Raising a lower bound a few operators at a time: 6 electrons in 5 orbitals of formaldehyde oxide

Formaldehyde oxide (CH₂O₂, SMILES C=[O+][O-], with its heavy atoms numbered from the left). Bond lengths in Å: C–O2 1.25; O2–O3 1.29. We keep 6 electrons in 5 delocalized RHF/6-31G* orbitals, named by their main parts, and freeze the other 18. Filled in the mean field: 1 = σ(O2–O3), 2 = π(C–O2) + p(O3), 3 = π(C–O2) − p(O3). Empty: 4 = π*(C–O2), 5 = σ*(O2–O3).

Let a_p and b_p remove an up and a down electron from orbital p, and E_pq = a_p†a_q + b_p†b_q. Then H = Σ h_pq E_pq + ½ Σ (pq|rs) (E_pq E_rs − δ_qr E_ps) is defined by these rounded integrals, with h_pq = h_qp and (pq|rs) = (qp|rs) = (rs|pq). Any others are set to zero. That can drop small repulsion integrals, apart from their mean field, which we add to h. With that and the rounding, this H is only a model of the active space. Energies are in millihartree.
h11 = −4133, h22 = −3142, h33 = −2659, h44 = −2260, h55 = −2897, h15 = −86, h23 = 129, h24 = 421, h34 = 362
(11|11) = 882, (11|22) = 598, (11|33) = 504, (11|44) = 454, (11|55) = 754, (22|22) = 571, (22|33) = 422, (22|44) = 475, (22|55) = 527, (33|33) = 550, (33|44) = 373, (33|55) = 562, (44|44) = 514, (44|55) = 407, (55|55) = 776
(12|12) = 49, (13|13) = 16, (14|14) = 18, (15|15) = 203, (23|23) = 102, (24|24) = 118, (25|25) = 21, (34|34) = 96, (35|35) = 27, (45|45) = 15
(11|15) = 77, (11|23) = −37, (11|24) = −134, (11|34) = −102, (22|15) = 93, (22|23) = 36, (22|24) = −123, (22|34) = −48, (33|15) = −90, (33|23) = −101, (33|24) = 9, (33|34) = −94, (44|15) = 75, (44|23) = 70, (44|24) = −30, (44|34) = 43, (55|15) = −46, (55|23) = −92, (55|24) = −80, (55|34) = −132
(12|13) = −11, (12|14) = −23, (12|25) = 15, (12|35) = 20, (12|45) = −24, (13|14) = −3, (13|25) = 11, (13|35) = −18, (13|45) = 6, (14|25) = −17, (14|45) = 12, (15|23) = 95, (15|24) = −88, (15|34) = 35, (23|24) = −28, (23|34) = 71, (24|34) = 46, (25|35) = −8, (25|45) = −8, (35|45) = −13

E₀ is the lowest energy of this finite-basis H for 6 electrons with total spin 0. ⟨H⟩ is linear in the moments γ_pq = ⟨E_pq⟩ and Γ(pq|rs) = ⟨E_pq E_rs⟩ − δ_qr γ_ps, the spin-free one- and two-electron reduced density matrices (RDMs). As H is real, we can take the state to be real, with γ_pq = γ_qp and Γ(pq|rs) = Γ(rs|pq) = Γ(qp|sr). Minimizing ⟨H⟩ over all values of the moments that meet a chosen set of necessary conditions is a semidefinite program, and gives a lower bound (the variational 2-RDM method, or bootstrap).

Our operators are the excitations E_pq, the triplet excitations M_pq = √6 b_p†a_q, the singlet pairs S_pq = b_q a_p + b_p a_q, the triplet pairs T_pq = √6 a_q a_p, the hole pairs S† and T†, and c_p = √2 a_p and c†. The square roots only clear fractions. Averaging a state over all directions of its spin leaves γ and Γ unchanged, so we always do so, for trial states too. Then γ and Γ determine the averages of our operators' products. Normal ordering gives
⟨E_pq†E_rs⟩ = δ_pr γ_qs + Γ(qp|rs)
⟨M_pq†M_rs⟩ = 3δ_pr γ_qs − Γ(qp|rs) − 2Γ(qs|rp)
⟨S_pq†S_rs⟩ = Γ(pr|qs) + Γ(ps|qr)
⟨T_pq†T_rs⟩ = Γ(pr|qs) − Γ(ps|qr)
For holes, add 2δ_pq w_rs + 2δ_rs w_pq − δ_ps w_rq − δ_rq w_ps to each Γ(pq|rs), where w = δ − γ.

The N-representability conditions that we impose are:
- Sum rules, two for the number of electrons and one for the total spin: Σ γ_pp = 6, Σ_r Γ(pq|rr) = 5γ_pq and Σ_r Γ(pr|rq) = −γ_pq.
- Box bounds: 0 ≤ γ_pp ≤ 2, 0 ≤ Γ(pp|qq) ≤ 4, and any other γ is within ±1 and Γ within ±2.
- ⟨A†A⟩ ≥ 0 for each single operator A above.
- The square O†O has ⟨O†O⟩ ≥ 0 for every real combination O of the operators in a chosen basis, so that their moment matrix ⟨A†B⟩ is positive semidefinite. It has a block for each type of operator, and the constant 1 counts as type E. Complete blocks give the P (S, T), Q (S†, T†) and G (E, M) conditions.

This H is small enough to diagonalize, so we do that first. To make a trial state, we take the main kets of the exact lowest state, and optimize and round their amplitudes. This trial state, which we don't normalize, gives an upper bound. In its kets, pq creates the singlet pair a_p†b_q† + a_q†b_p†, and pp creates a_p†b_p†.
ψ = 200|11 22 33⟩ − 41|11 22 44⟩ + 21|11 22 34⟩ + 19|11 23 44⟩ − 19|11 33 44⟩ − 16|22 33 55⟩ − 7|15 22 34⟩ + 7|15 24 33⟩ + 6|15 22 44⟩ − 4|11 22 55⟩ − 3|11 33 55⟩ − 3|12 33 45⟩ − 3|15 22 33⟩ + 3|22 44 55⟩ − 2|11 23 55⟩ − 2|15 33 44⟩ + 2|33 44 55⟩ − |22 34 55⟩ − |23 44 55⟩
Its energy is U ≈ −12179.788, and its correlation energy, counted from its first ket, is 77. The orbitals hold 1.97, 1.96, 1.88, 0.16 and 0.03 electrons. By the gap we mean U minus the lower bound, and by a gain or loss a rise or fall of the lower bound. We also solve with complete blocks beforehand, and use that bound and E₀ to judge our progress and decide when to stop.

We start with the operators that come nearest to annihilating ψ, those whose ⟨A†A⟩ in ψ is under 0.3 times its average over all states with this number and spin:
Block E: all but the constant, E11, E22, E33, E41, E42, E43, E51, E52 and E53
Block M: all but M41, M42, M43, M51, M52, M53 and M54
Block S: all but S11, S12, S13, S22, S23 and S33
Block S†: all but S44†, S45† and S55†
Block T: all but T12, T13 and T23
Block T†: all but T35† and T45†
Block c: c4, c5
Block c†: c1†, c2†, c3†
The bound is then −13847.

At each step we look for single operators or small groups that would rule out the current minimizer, and shortlist them, mainly by cheap estimates that use ψ. We try each candidate by solving again, and keep the one that raises the bound most per operator. Those that we show or work through are picked afterwards: the winner, and a sample that favours large gains and violations. Choices are made before rounding, and ties or very near ties are broken arbitrarily. Gains, losses and computed bounds follow from the rounded gaps, so a very small gain or loss shows as zero. Moments, matrix entries, weights and other diagnostics are each rounded from unrounded values, so they can disagree in the last digits, or show as zero when small. Numbers are computed in floating point unless they are called proved. Proved bounds are rounded outwards, and the windows between them come from the printed numbers, as do percentages. By the minimizer we mean the optimal moments, taken near their analytic centre if they aren't unique.

The dual solution is a certificate: it writes ⟨H⟩ as the bound plus nonnegative terms, such as weighted squares. A term's slack is its value in ψ, so the slacks add up to the gap and show where the bound, or ψ, falls short. In a tight certificate, an operator's square can therefore have a large weight only if the operator nearly annihilates ψ. A certificate's split into squares isn't unique, so squares that we quote in different places can come from different splits.

Step 1. The gap is 1667. We try 34 candidates, and show 8.
Slack in each block or other part of the certificate, leaving out any that rounds to zero: box bounds 1607, single operators 9, E 15, M 9, S 4, S† 16, T 1, T† 6.
(a) The minimizer has Γ(15|24) = 2 (0.15 in ψ; coefficient −176 in ⟨H⟩, counting every term with this moment), Γ(15|15) = −2 (−0.15 in ψ; coefficient 203 in ⟨H⟩), γ11 = 2, γ44 = 0, γ55 = 0, Γ(15|42) = 0, Γ(15|51) = 0 and Γ(24|42) = 0. For O = E15 − E24 + E51,
⟨O†O⟩ = [γ55 + Γ(15|51)] + [γ44 + Γ(24|42)] + [γ11 + Γ(15|51)] − 2Γ(15|42) + 2Γ(15|15) − 2Γ(15|24) = 0.00 + 0.00 + 2.00 + 0.00 − 4.00 − 4.00 = −6.00, against 1.5 in ψ.
Adding E51 would constrain Γ(15|15), Γ(15|24) and Γ(15|34), whose box-bound terms have slack 375 + 325 + 132 = 832. It gains 752.
(b) The minimizer has Γ(14|14) = −2 (0.00 in ψ; coefficient 18 in ⟨H⟩), Γ(24|24) = −2 (−0.17 in ψ; coefficient 118 in ⟨H⟩), γ22 = 2, Γ(11|11) = 2, Γ(12|12) = 0, Γ(22|22) = 2 and Γ(44|44) = 0. For O = S11† + S22† + S44†,
⟨O†O⟩ = [4 − 4γ11 + 2Γ(11|11)] + [4 − 4γ22 + 2Γ(22|22)] + [4 − 4γ44 + 2Γ(44|44)] + 4Γ(12|12) + 4Γ(14|14) + 4Γ(24|24) = 0.00 + 0.00 + 4.00 + 0.00 − 8.00 − 8.00 = −12.00, against 3.0 in ψ.
Adding S44† would constrain Γ(24|24), Γ(24|34), Γ(34|34) and Γ(14|14), whose box-bound terms have slack 216 + 168 + 156 + 36 = 576. It gains 600.
Gains from other candidates: E11 → 2; E42 → 688; E43 → 451; M41, M52 and M53 → 495; M42 → 473; S13 → 2.
We keep E51, which moves an electron from σ(O2–O3) to σ*(O2–O3). The new certificate has E51 in the square of E15 − 0.87 E24 + 0.72 E51 + 0.42 E23 + …, with weight 142, and its cross terms with E51 supply all of the coefficient 203 of Γ(15|15) in ⟨H⟩.

In tables, O combines the new operators, and perhaps some already in the basis, so that its square has a negative average at the minimizer.

Step 2. The gap is 915. We try 35 candidates, and show 7.
The off-diagonal moments that lower the minimizer's energy most, relative to ψ, are Γ(11|34) = 2.00 (0.30 in ψ; coefficient −204 in ⟨H⟩), Γ(24|24) = −2 (−0.17 in ψ; coefficient 118 in ⟨H⟩) and Γ(33|34) = 1.16 (0.19 in ψ; coefficient −188 in ⟨H⟩).
The minimizer has Γ(11|34) = 2.00 (0.30 in ψ; coefficient −204 in ⟨H⟩) and Γ(13|41) = −0.99 (−0.15 in ψ; coefficient −6 in ⟨H⟩). For A = T14, B = T13 and C = T45,
⟨A†A⟩ = Γ(11|44) − Γ(14|41) = 1.87
⟨A†B⟩ = Γ(11|34) − Γ(13|41) = 2.99, ⟨B†B⟩ = Γ(11|33) − Γ(13|31) = 4.58
⟨A†C⟩ = Γ(14|45) − Γ(15|44) = 0.15, ⟨B†C⟩ = Γ(14|35) − Γ(15|34) = 0.80, ⟨C†C⟩ = Γ(44|55) − Γ(45|54) = 0.30
So O = A − 0.8B + 0.8C has ⟨O†O⟩ = −0.57, against 3.2 in ψ.
Adding T13 gains 1.
Other candidates:
add | O | ⟨O†O⟩ | in ψ | gain
E22, E42, E43 | E34 + 0.7 E43 − 0.6 E22 + 0.5 E42 | −6.3 | 1.6 | 612
M42 | M42 − 0.8 M24 − 0.8 M34 | −15 | 4.3 | 440
M43 | M24 − 0.8 M43 | −7.2 | 2.8 | 320
S12 | S45 − 0.8 S12 | −3.6 | 1.1 | 81
S22 | S55 + 0.7 S22 | −4.0 | 1.8 | 229
S44† | S44† + 0.8 S22† + 0.8 S33† | −11 | 2.1 | 607
We keep S44†, which puts a singlet pair into π*(C–O2). The new certificate has S44† in the square of S22† + 0.81 S33† + 0.78 S23† + 0.55 S44† + …, with weight 54, and its cross terms with S44† supply all of the coefficient 118 of Γ(24|24) in ⟨H⟩.

Step 3. The gap is 308. We try 30 candidates.
Off the diagonal, the energy is lowered most by γ34 = −0.22 (0.15 in ψ; coefficient 724 in ⟨H⟩), Γ(15|24) = 0.88 (0.15 in ψ; coefficient −176 in ⟨H⟩), Γ(14|25) = 2 (−0.04 in ψ; coefficient −34 in ⟨H⟩) and Γ(35|35) = −2 (−0.04 in ψ; coefficient 27 in ⟨H⟩).
As a check, we then solve for each operator not yet in block E, with these gains: the constant → 0; E11 → 0; E22 → 1; E33 → 1; E41 → 56; E42 → 54; E43 → 22; E52 → 135; E53 → 78.
And for each not yet in block M: M41 → 87; M42 → 77; M43 → 3; M51 → 66; M52 → 168; M53 → 75; M54 → 2.
And for each not yet in block S: S11 → 0; S12 → 81; S13 → 0; S22 → 38; S23 → 31; S33 → 50.
And for each not yet in block S†: S45† → 93; S55† → 131.
And for each not yet in block T†: T35† → 14; T45† → 22.
The same check in block T gives only gains that round to zero.
The best of these is also the best of our candidates. We keep M52, which moves an electron from π(C–O2) + p(O3) to σ*(O2–O3) and flips its spin.

Step 4. The gap is 140.1. We try 27 candidates, and show 11.
Slack by part: box bounds 53, E 48, M 15, S 1, S† 17, T† 6.
(a) The minimizer has Γ(35|35) = −2 (−0.04 in ψ; coefficient 27 in ⟨H⟩), Γ(33|33) = 1.59 and Γ(55|55) = 0.10. For O = S55 + 0.7 S33,
⟨O†O⟩ = 2Γ(55|55) + 0.98Γ(33|33) + 2.8Γ(35|35) = 0.20 + 1.56 − 5.60 = −3.84, against 1.7 in ψ.
Adding S33 gains 47.9.
(b) The minimizer has γ33 = 1.72 and γ55 = 0.12. For O = S33† + 0.7 S55†,
⟨O†O⟩ = [4 − 4γ33 + 2Γ(33|33)] + 0.49[4 − 4γ55 + 2Γ(55|55)] + 2.8Γ(35|35) = 0.30 + 1.82 − 5.60 = −3.48, against 2.0 in ψ.
Adding S55† gains 58.9.
(c) The minimizer has Γ(33|55) = 0.07 and Γ(35|53) = −0.05. For O = M35 − 0.7 M53,
⟨O†O⟩ = [3γ55 − 2Γ(33|55) − Γ(35|53)] + 0.49[3γ33 − 2Γ(33|55) − Γ(35|53)] + 4.2Γ(35|35) = 0.27 + 2.48 − 8.40 = −5.65, against 2.6 in ψ.
Adding M53 gains 46.4.
Gains from other candidates: E42 → 18.5; E43 → 13.5; E53 → 46.7; M43 → 2.6; S45† → 1.2; T12 and T13 → 0.1; T35† → 7.3; T45† → 5.1.
We keep S55†, which puts a singlet pair into σ*(O2–O3). To see why S11† and S55† go together, note that S11†|22 33 55⟩ = S55†|11 22 33⟩. These kets have amplitudes −16 and 200 in ψ, so they cancel in S11† + 0.08 S55†. Its square averages to 0.00016 in ψ, against 0.025 for S11† alone. The new certificate has S55† in the square of S11† + 0.61 S33† − 0.42 S34† + 0.15 S55† + …, with weight 73, and its cross terms with S55† supply all of the coefficient 27 of Γ(35|35) in ⟨H⟩.

If a square averages to −v at the minimizer, forcing it up to zero should raise the bound by about kv²/2, where k is its stiffness. A new operator often gains more than that, since it allows other squares too. One extra solve gives the stiffness of every square: 1/k = gᵀ(∇²Φ)⁻¹g, where g is the gradient of that average with respect to the independent moments, and Φ = −μ Σ log det is the interior-point solver's barrier, summed over the blocks and scalar inequalities, at the central path's point with μ = gap/200. These estimates can be a poor guide, so we leave them out at steps where box bounds account for much of the gap, and out of a step's table, or its set of worked examples, if that has an estimate far above the gap.

Step 5. The gap is 81.2. We try 30 candidates, and show 8.
(a) The minimizer has Γ(15|34) = −0.57 (−0.12 in ψ; coefficient 70 in ⟨H⟩), γ33 = 1.71, γ55 = 0.11, Γ(15|51) = −0.06 and Γ(34|43) = −0.03. For O = E15 + 0.3 E43,
⟨O†O⟩ = [γ55 + Γ(15|51)] + 0.09[γ33 + Γ(34|43)] + 0.6Γ(15|34) = 0.050 + 0.151 − 0.342 = −0.141, against 0.14 in ψ.
Adding E43 would give the enlarged matrix the lowest eigenvalue −0.23, whose eigenvector's square has stiffness 380, which suggests a gain of 10. It gains 18.0.
(b) The minimizer has Γ(15|24) = 0.62 (0.15 in ψ; coefficient −176 in ⟨H⟩) and Γ(14|25) = −0.44 (−0.04 in ψ; coefficient −34 in ⟨H⟩). For A = T45, B = T12 and C = T13,
⟨A†A⟩ = Γ(44|55) − Γ(45|54) = 0.203
⟨A†B⟩ = Γ(14|25) − Γ(15|24) = −1.06, ⟨B†B⟩ = Γ(11|22) − Γ(12|21) = 5.45
⟨A†C⟩ = Γ(14|35) − Γ(15|34) = 0.57, ⟨B†C⟩ = Γ(11|23) − Γ(12|31) = 0.10, ⟨C†C⟩ = Γ(11|33) − Γ(13|31) = 5.02
So O = A + 0.2B − 0.1C has ⟨O†O⟩ = −0.071, against 0.20 in ψ.
Adding T12 and T13 would give eigenvalue −0.11 and stiffness 4.4, so we expect less than 0.1. They gain 0.2.
(c) The minimizer has Γ(15|24) = 0.62 (0.15 in ψ; coefficient −176 in ⟨H⟩), γ22 = 1.83 and Γ(24|42) = −0.14. For O = E15 − 0.3 E42,
⟨O†O⟩ = [γ55 + Γ(15|51)] + 0.09[γ22 + Γ(24|42)] − 0.6Γ(15|24) = 0.050 + 0.152 − 0.372 = −0.170, against 0.11 in ψ.
Adding E42 would give eigenvalue −0.23 and stiffness 590, so we expect 16. It gains 20.4.
Gains from other candidates: E52 → 0.6; M41 → 1.7; M54 → 1.1; S22 and S33 → 4.0; T45† → 7.0.
We keep E42, which moves an electron from π(C–O2) + p(O3) to π*(C–O2). Note that E15|15 24 33⟩ = 2 E42|11 22 33⟩ and E15|12 33 45⟩ = −E42|11 22 33⟩. In ψ, |15 24 33⟩, |12 33 45⟩ and |11 22 33⟩ have amplitudes 7, −3 and 200, so they cancel in E15 − 0.085 E42. Its square averages to 0.026 in ψ, against 0.038 for E15 alone. The new certificate has E42 in the square of E15 − 0.22 E24 + 0.16 E44 − 0.11 E42 + …, with weight 298, and its cross terms with E42 supply −67 of the coefficient −176 of Γ(15|24) in ⟨H⟩.

Step 6. The gap is 60.8. We try 26 candidates, and show 9.
Slack by part: E 29, M 15, S† 11, T† 6.
(a) The minimizer has Γ(15|34) = −0.65 (−0.12 in ψ; coefficient 70 in ⟨H⟩) and Γ(14|25) = 0.44 (−0.04 in ψ; coefficient −34 in ⟨H⟩). For A = M35, B = M25 and C = M41,
⟨A†A⟩ = 3γ55 − 2Γ(33|55) − Γ(35|53) = 0.17
⟨A†B⟩ = −2Γ(23|55) − Γ(25|53) = −0.01, ⟨B†B⟩ = 3γ55 − 2Γ(22|55) − Γ(25|52) = 0.06
⟨A†C⟩ = −Γ(14|35) − 2Γ(15|34) = 1.31, ⟨B†C⟩ = −Γ(14|25) − 2Γ(15|24) = −0.87, ⟨C†C⟩ = 3γ11 − 2Γ(11|44) − Γ(14|41) = 4.94
So O = A − 0.8B − 0.4C has ⟨O†O⟩ = −0.59, against 0.61 in ψ.
Adding M41 would give eigenvalue −0.38 and stiffness 1.0, so we expect 0.1. It gains 7.8.
(b) The minimizer has Γ(15|34) = −0.65 (−0.12 in ψ; coefficient 70 in ⟨H⟩), γ33 = 1.71, γ55 = 0.07, Γ(15|51) = 0.00 and Γ(34|43) = 0.03. For O = E15 + 0.3 E43,
⟨O†O⟩ = [γ55 + Γ(15|51)] + 0.09[γ33 + Γ(34|43)] + 0.6Γ(15|34) = 0.070 + 0.157 − 0.390 = −0.163, against 0.14 in ψ.
Adding E43 would give eigenvalue −0.26 and stiffness 570, so we expect 19. It gains 21.2.
(c) The minimizer has Γ(14|25) = 0.44 (−0.04 in ψ; coefficient −34 in ⟨H⟩), Γ(11|22) = 3.78, Γ(12|21) = −1.90, Γ(15|24) = 0.21, Γ(44|55) = 0.11 and Γ(45|54) = −0.04. For O = S45 − 0.3 S12,
⟨O†O⟩ = [Γ(44|55) + Γ(45|54)] + 0.09[Γ(11|22) + Γ(12|21)] − 0.6[Γ(14|25) + Γ(15|24)] = 0.070 + 0.169 − 0.390 = −0.151, against 0.12 in ψ.
Adding S12 would give eigenvalue −0.15 and stiffness 310, so we expect 3.5. It gains 6.4.
Gains from other candidates: M42 → 5.7; M42, M43 and M51 → 10.6; M43 → 0.3; S22 → 0.1; S45† → 13.5; T35† → 2.2.
We keep E43, which moves an electron from π(C–O2) − p(O3) to π*(C–O2). Note that E34|11 22 44⟩ = E43|11 22 33⟩. These kets have amplitudes −41 and 200 in ψ, so they cancel in E34 + 0.2 E43. Its square averages to 0.070 in ψ, against 0.14 for E34 alone. The new certificate has E43 in the square of E15 + 0.34 E44 + 0.32 E34 + 0.16 E43 + …, with weight 181, and its cross terms with E43 supply 56 of the coefficient 70 of Γ(15|34) in ⟨H⟩.

Step 7. The gap is 39.6. We try 22 candidates, and show 10.
Slack by part: E 8.6, M 15.3, S 0.1, S† 9.4, T† 6.2.
Terms with most slack, taking at most one from each block: the square of M14 − 0.25 M12 + 0.18 M52 + 0.12 M13 + … with weight 93 has 11; the square of E15 − 0.29 E24 + 0.23 E44 + 0.2 E32 + … with weight 393 has 5; the square of T12† − 0.62 T14† − 0.47 T25† + 0.03 T13† with weight 84 has 5.
(a) The minimizer has Γ(14|25) = 0.45 (−0.04 in ψ; coefficient −34 in ⟨H⟩). For A = S12† and B = S45†,
⟨A†A⟩ = 2 − γ11 − γ22 + Γ(11|22) + Γ(12|21) = 0.02
⟨A†B⟩ = Γ(14|25) + Γ(15|24) = 0.69, ⟨B†B⟩ = 2 − γ44 − γ55 + Γ(44|55) + Γ(45|54) = 1.75
So O = A − 0.4B has ⟨O†O⟩ = −0.25, against 0.21 in ψ.
Adding S45† would give eigenvalue −0.27 and stiffness 6.5, so we expect 0.2. It gains 15.2.
(b) The minimizer has Γ(14|25) = 0.45 (−0.04 in ψ; coefficient −34 in ⟨H⟩), γ22 = 1.94, γ55 = 0.078, Γ(11|55) = 0.054, Γ(15|24) = 0.24, Γ(15|51) = 0.01, Γ(22|44) = 0.39 and Γ(24|42) = −0.17. For O = M15 + 0.2 M42,
⟨O†O⟩ = [3γ55 − 2Γ(11|55) − Γ(15|51)] + 0.04[3γ22 − 2Γ(22|44) − Γ(24|42)] − 0.4[2Γ(14|25) + Γ(15|24)] = 0.116 + 0.208 − 0.456 = −0.132, against 0.23 in ψ.
Adding M42 would give eigenvalue −0.32 and stiffness 120, so we expect 6.1. It gains 9.3.
Gains from other candidates: the constant → 1.0; E53 → 0.3; M41 → 11.6; M51 → 4.6; M53 → 0.0; S12 → 5.4; S22 → 0.1; T35† and T45† → 2.4.
We keep S45†, which puts a singlet pair into π*(C–O2) and σ*(O2–O3). Note that S12†|15 24 33⟩ = S45†|11 22 33⟩ and S12†|12 33 45⟩ = −2 S45†|11 22 33⟩. In ψ, |15 24 33⟩, |12 33 45⟩ and |11 22 33⟩ have amplitudes 7, −3 and 200, so they cancel in S12† − 0.065 S45†. Its square averages to 0.00042 in ψ, against 0.0080 for S12† alone. The new certificate has S45† in the square of S12† + 0.43 S25† − 0.17 S35† − 0.14 S45† + …, with weight 127, and its cross terms with S45† supply all of the coefficient −34 of Γ(14|25) in ⟨H⟩.

Step 8. The gap is 24.43. We try 23 candidates, and show 9.
Slack by part: E 8.5, M 2.5, S† 8.0, T† 5.4.
Terms with most slack: the square of E15 − 0.55 E24 + 0.19 E51 − 0.17 E42 + … with weight 274 has 5; the square of T12† − 0.45 T25† − 0.3 T14† − 0.03 T13† with weight 111 has 3.9; the square of S11† + 0.86 S33† + 0.74 S22† + 0.37 S44† + … with weight 52 has 2.7.
(a) The minimizer has Γ(15|22) = −0.40 (−0.10 in ψ; coefficient 186 in ⟨H⟩). For A = M25, B = M45, C = M21 and D = M41,
⟨A†A⟩ = 3γ55 − 2Γ(22|55) − Γ(25|52) = 0.024
⟨A†B⟩ = −2Γ(24|55) − Γ(25|54) = 0.001, ⟨B†B⟩ = 3γ55 − 2Γ(44|55) − Γ(45|54) = 0.05
⟨A†C⟩ = 3γ15 − Γ(12|25) − 2Γ(15|22) = 0.054, ⟨B†C⟩ = −Γ(12|45) − 2Γ(15|42) = 0.02, ⟨C†C⟩ = 3γ11 − 2Γ(11|22) − Γ(12|21) = 0.15
⟨A†D⟩ = −Γ(14|25) − 2Γ(15|24) = −0.42, ⟨B†D⟩ = 3γ15 − Γ(14|45) − 2Γ(15|44) = −0.48, ⟨C†D⟩ = −2Γ(11|24) − Γ(12|41) = 0.29, ⟨D†D⟩ = 3γ11 − 2Γ(11|44) − Γ(14|41) = 5.26
So O = A + 0.7B − 0.5C + 0.2D has ⟨O†O⟩ = −0.13, against 0.13 in ψ.
Adding M41 would give eigenvalue −0.11 and stiffness 1100, so we expect 6.7. It gains 6.16.
(b) The minimizer has Γ(15|22) = −0.40 (−0.10 in ψ; coefficient 186 in ⟨H⟩). For A = E15, B = E24 and C = E22,
⟨A†A⟩ = γ55 + Γ(15|51) = 0.074
⟨A†B⟩ = Γ(15|42) = −0.030, ⟨B†B⟩ = γ44 + Γ(24|42) = 0.074
⟨A†C⟩ = Γ(15|22) = −0.403, ⟨B†C⟩ = γ24 + Γ(22|24) = −0.244, ⟨C†C⟩ = γ22 + Γ(22|22) = 3.81
So O = A + 0.8B + 0.16C has ⟨O†O⟩ = −0.021, against 0.10 in ψ.
Adding E22 would give eigenvalue −0.074 and stiffness 1900, so we expect 5.2. It gains 3.72.
Gains from other candidates: E52 → 0.49; M53 → 0.19; S11 → 0.36; S11, S23 and S33 → 1.82; S11 and S33 → 1.04; S33 → 0.29; T45† → 4.11.
We keep M41, which moves an electron from σ(O2–O3) to π*(C–O2) and flips its spin.

Step 9. The gap is 18.27. We try 24 candidates, and show 8.
Terms with most slack: the square of T12† − 0.45 T25† − 0.32 T14† − 0.04 T13† with weight 91 has 3.4; the square of S11† + 0.86 S22† + 0.69 S33† − 0.66 S24† + … with weight 53 has 3.1.
(a) The minimizer has Γ(15|22) = −0.15 (−0.10 in ψ; coefficient 186 in ⟨H⟩) and Γ(15|51) = −0.008 (0.011 in ψ; coefficient 203 in ⟨H⟩). For A = E15, B = E22, C = E33 and D = E42,
⟨A†A⟩ = γ55 + Γ(15|51) = 0.061
⟨A†B⟩ = Γ(15|22) = −0.153, ⟨B†B⟩ = γ22 + Γ(22|22) = 3.831
⟨A†C⟩ = Γ(15|33) = −0.042, ⟨B†C⟩ = Γ(22|33) = 3.604, ⟨C†C⟩ = γ33 + Γ(33|33) = 3.636
⟨A†D⟩ = Γ(15|24) = 0.222, ⟨B†D⟩ = Γ(22|24) = −0.08, ⟨C†D⟩ = Γ(24|33) = −0.15, ⟨D†D⟩ = γ22 + Γ(24|42) = 1.81
So O = A + 0.4B − 0.4C − 0.1D has ⟨O†O⟩ = −0.018, against 0.033 in ψ.
Adding E22 and E33 would give eigenvalue −0.051 and stiffness 2100, so we expect 2.7. They gain 8.63, and separately they gain 0.71 and 0.52.
(b) The minimizer has Γ(15|22) = −0.15 (−0.10 in ψ; coefficient 186 in ⟨H⟩) and Γ(11|22) = 3.81 (3.87 in ψ). For A = T12†, B = T25† and C = T45†,
⟨A†A⟩ = 6 − 3γ11 − 3γ22 + Γ(11|22) − Γ(12|21) = 0.044
⟨A†B⟩ = 3γ15 + Γ(12|25) − Γ(15|22) = 0.066, ⟨B†B⟩ = 6 − 3γ22 − 3γ55 + Γ(22|55) − Γ(25|52) = 0.11
⟨A†C⟩ = Γ(14|25) − Γ(15|24) = −0.31, ⟨B†C⟩ = −3γ24 + Γ(24|55) − Γ(25|54) = 0.22, ⟨C†C⟩ = 6 − 3γ44 − 3γ55 + Γ(44|55) − Γ(45|54) = 5.32
So O = A − 0.6B + 0.1C has ⟨O†O⟩ = −0.031, against 0.052 in ψ.
Adding T45† would give eigenvalue −0.037 and stiffness 1700, so we expect 1.2. It gains 1.39.
Gains from other candidates: E11 and E22 → 7.31; E11 and E33 → 7.76; M43 → 0.31; M51 → 0.56; S22 and S33 → 1.40; S33 → 0.27.
We keep E22 and E33.

Step 10. The gap is 9.64. We try 22 candidates, and show 9.
Slack by part: E 3.3, M 2.3, S 0.1, S† 3.4, T† 0.5.
add | lowest eigenvector of the enlarged matrix | eigenvalue −v | eigenvector's square in ψ | k | kv²/2 | gain
1 | 0.4 E34 + 0.4 E44 + 0.4 E24 − 0.6 + … | −0.0055 | 0.0024 | 120000 | 1.8 | 2.15
E11 | 0.5 E34 − 0.4 E11 + 0.4 E44 + 0.4 E24 + … | −0.021 | 0.0022 | 5700 | 1.3 | 2.15
M51 | 0.8 M15 + 0.4 M24 − 0.4 M34 − 0.08 M51 + … | −0.017 | 0.0046 | 2100 | 0.30 | 0.53
M53 | 0.8 M25 − 0.4 M35 − 0.2 M14 + 0.06 M53 + … | −0.014 | 0.014 | 1100 | 0.11 | 0.09
S11 | 0.8 S55 − 0.4 S34 − 0.3 S24 + 0.08 S11 + … | −0.010 | 0.0092 | 750 | 0.04 | 0.04
S11, S22, S33 | 0.8 S55 + 0.5 S44 + 0.2 S33 − 0.1 S34 + … | −0.080 | 0.027 | 170 | 0.54 | 1.14
S11, S33 | 0.9 S55 + 0.4 S44 − 0.2 S34 + 0.2 S33 + … | −0.062 | 0.032 | 160 | 0.31 | 0.41
S33 | 0.8 S55 + 0.5 S44 − 0.2 S34 + 0.2 S33 + … | −0.031 | 0.052 | 140 | 0.07 | 0.08
T35† | 0.8 T12† − 0.5 T14† + 0.3 T25† − 0.2 T35† + … | −0.013 | 0.0015 | 5600 | 0.47 | 0.51
We keep the constant.

Steps 11 to 15, showing only what we keep:
step | gap | add | O | ⟨O†O⟩ | in ψ | gain
11 | 7.49 | E41 | E45 − 0.9 E21 + 0.5 E31 − 0.5 E35 + 0.1 E41 | −0.015 | 0.0054 | 0.71
12 | 6.78 | M51 | M15 − 0.1 M51 | −0.0091 | 0.0041 | 0.52
13 | 6.26 | M42 | M15 − 0.2 M24 − 0.1 M51 + 0.06 M42 | −0.0093 | 0.0083 | 0.38
14 | 5.88 | S11, S22, S23, S33 | S55 + 0.9 S44 + 0.3 S33 + 0.1 S11 + 0.1 S22 + 0.1 S23 | −0.12 | 0.055 | 1.18
15 | 4.70 | T35†, T45† | T14† − T25† + 0.5 T35† + 0.1 T45† | −0.016 | 0.012 | 0.35

With 20 operators added, the bound is −12184.14 and the gap is 4.35. We stop here, because little is left to gain in this way.

To judge what completing one block would gain, we can add up kv²/2 over the negative eigenvectors that it would have at the last minimizer:
block | lowest eigenvalue | Σ kv²/2 | gain
E | −0.0023 | 0.07 | 0.20
M | −0.0093 | 0.23 | 0.29
S | 0 | 0 | 0.00
T | 0.013 | 0 | 0.00
Completing every block, which gives all of P, Q and G, would leave a gap of 3.93. Adding the T1 and T2 conditions as well, ⟨O†O + OO†⟩ ≥ 0 for every cubic O, would leave 0.783.

To see which of the first 14 choices still matter, we take each out of the final basis in turn:
operators | gain when added | loss if removed now
E51 | 752 | 26.3
S44† | 607 | 4.05
M52 | 168 | 0.03
S55† | 58.9 | 3.58
E42 | 20.4 | 24.52
E43 | 21.2 | 10.87
S45† | 15.2 | 0.52
M41 | 6.16 | 0.02
E22, E33 | 8.63 | 6.99
1 | 2.15 | 0.62
E41 | 0.71 | 0.14
M51 | 0.52 | 0.48
M42 | 0.38 | 0.38
S11, S22, S23, S33 | 1.18 | 1.25

Call an orbital full if it holds over 1.5 electrons in ψ, empty if under 0.5, and otherwise half-full. This is what the bound loses when a whole class of operators is taken out of the basis, leaving aside the constant and any linear operators:
block | takes electrons from | puts them into | operators | loss
E | full | full | 8 | 25.23
E | empty | full | 6 | 105.2
E | full | empty | 4 | 80.5
E | empty | empty | 4 | 2.64
M | full | full | 9 | 0.79
M | empty | full | 6 | 0.90
M | full | empty | 4 | 0.70
M | empty | empty | 3 | 0.49
S | full, full | – | 4 | 1.25
S | empty, full | – | 6 | 1.01
S | empty, empty | – | 3 | 1.29
S† | – | full, full | 6 | 13.54
S† | – | empty, full | 6 | 4.47
S† | – | empty, empty | 3 | 8.06
T | empty, full | – | 6 | 0.00
T | empty, empty | – | 1 | 0.00
T† | – | full, full | 3 | 0.20
T† | – | empty, full | 6 | 1.23
T† | – | empty, empty | 1 | 0.30

The sum-of-squares certificate for the conditions that we chose, rounded to rational numbers and verified in exact arithmetic, proves E₀ ≥ −12184.15. These are some of its main squares:
weight | operator | slack
571 | E15 + 0.27 E22 − 0.25 E24 − 0.57 + … | 0.91
107 | E24 + 0.82 E44 + 0.69 E34 − 2.43 + … | 0.29
70 | M15 + 0.74 M33 + 0.65 M44 + 0.51 M22 + … | 0.42
46 | S22† + 0.53 S33† − 0.33 S34† − 0.32 S24† + … | 0.18
38 | S44 + 0.5 S34 + 0.31 S24 + 0.16 S33 + … | 0.25
37 | T25† − 0.94 T14† − 0.53 T35† − 0.16 T13† + … | 0.25
Since E15 puts an electron into the nearly full σ(O2–O3), it nearly annihilates ψ, and its square averages to only 0.038 there.

With the trial state, we have proved −12184.15 ≤ E₀ ≤ −12179.78, a window of 4.37, or 5.7% of ψ's correlation energy. Our earlier diagonalization gave E₀ ≈ −12180.37, so the lower bound is off by 3.78 and the upper by 0.59.